Proving the ground-state spin of a seven-site cluster with 14 bonds as a site energy varies

The seven sites have one orbital each, and the 14 bonds are 1–2–3–4–5–6, 1–3, 1–5, 1–7, 2–5, 2–7, 3–6, 3–7, 4–6 and 5–7. The Hamiltonian is H = −Σ tᵢⱼhᵢⱼ + U Σ nᵢ↑nᵢ↓, where hᵢⱼ = Σσ (c†ᵢσ cⱼσ + h.c.) hops along a bond. The hopping tᵢⱼ is −0.3 on 1–2, 1–7 and 2–7, and −1 on the other bonds, with U = 8.

Let H(λ) be this Hamiltonian with the energy of sites 4 and 6 raised by λ. E(S) is the finite model's lowest energy with seven electrons and total spin S. Which spin is lowest at each point of 1 ≤ λ ≤ 6?

Lower bounds are rounded down, intervals where the spin is proved are rounded inwards, and those that contain a crossing outwards. Percentages come from the printed intervals.

Values on a grid prove nothing in between, but each E is a minimum of functions linear in λ, and so is concave. It therefore lies above the chord through any two lower bounds, between their points, and below the straight line ⟨H(λ)⟩ of any one trial state, whose slope is that state's occupation of the shifted sites. The lower bounds below come from verified Cholesky factorizations (the numbers of multiplets are 784 for S = 1/2 and 392 for S = 3/2; 1.7 s in all), and the lines from the lowest state at each point, rounded upwards.

λ | E(1/2) ≥ | line above E(1/2) | E(3/2) ≥ | line above E(3/2) | other spins ≥
1 | −0.6594 | −2.6829 + 2.0237λ | −0.5854 | −2.5444 + 1.9592λ | 0.0336
2 | 1.3589 | −2.6672 + 2.0132λ | 1.3603 | −2.5016 + 1.931λ | 1.9645
2.5 | 2.3642 | −2.6556 + 2.008λ | 2.3215 | −2.4625 + 1.9137λ | 2.9129
4 | 5.2330 | −1.6803 + 1.7284λ | 5.1414 | −2.2168 + 1.8396λ | 5.6554
4.6 | 6.2477 | −1.3484 + 1.6514λ | 6.2327 | −2.0293 + 1.7962λ | 6.6913
4.7 | 6.4121 | −1.2825 + 1.6372λ | 6.4118 | −1.9908 + 1.7879λ | 6.8596
5 | 6.8966 | −1.0672 + 1.5928λ | 6.9442 | −1.8604 + 1.761λ | 7.3564
6 | 8.4113 | −0.2055 + 1.4362λ | 8.6249 | 0.4965 + 1.3548λ | 8.9177

The lines above E(3/2) from λ = 2.5 and 4 meet at λ ≈ 3.3158, at a height of 3.8829. The nearest rival chord, under E(1/2), is at 3.9244 there and clears both ends too, so S = 3/2 on that whole interval. Between λ = 2 and 2.5, the chord under E(3/2) minus the line −2.6672 + 2.0132λ above E(1/2) goes from 0.0011 to −0.0443, which gives S = 1/2 from 2 up to 2.012. Between λ = 2.5 and 2, the chord under E(1/2) minus the line −2.4625 + 1.9137λ above E(3/2) goes from 0.04245 to −0.0060, which gives S = 3/2 from 2.5 down to 2.062. The points were chosen one at a time, each near the middle of a long stretch that was still open. Using every interval's chords and the lines from its two ends, they decide this much:

point added | proved | share of the range left open
1 and 6 | S = 1/2 on (1, 1.4) and (5.48, 6) | 82%
4 | S = 1/2 on (1, 1.64) and (5.31, 6); S = 3/2 on (3.27, 4.36) | 52%
2.5 | S = 1/2 on (1, 1.88) and (5.31, 6); S = 3/2 on (2.09, 4.36) | 23%
5 | S = 1/2 on (1, 1.88) and (4.78, 6); S = 3/2 on (2.09, 4.51) | 9.6%
4.6 | S = 1/2 on (1, 1.88) and (4.73, 6); S = 3/2 on (2.09, 4.68) | 5.2%
2 | S = 1/2 on (1, 2.012) and (4.721, 6); S = 3/2 on (2.019, 4.683) | 0.90%
4.7 | S = 1/2 on (1, 2.012) and (4.704, 6); S = 3/2 on (2.019, 4.698) | 0.26%

The doublet and the quartet cross somewhere in 2.012 ≤ λ ≤ 2.019. At λ = 2 their lines' slopes are 2.0132 and 1.931, so raising λ favours the quartet. The quartet and the doublet cross somewhere in 4.698 ≤ λ ≤ 4.704. At λ = 4.7 their lines' slopes are 1.7879 and 1.6372, so raising λ favours the doublet.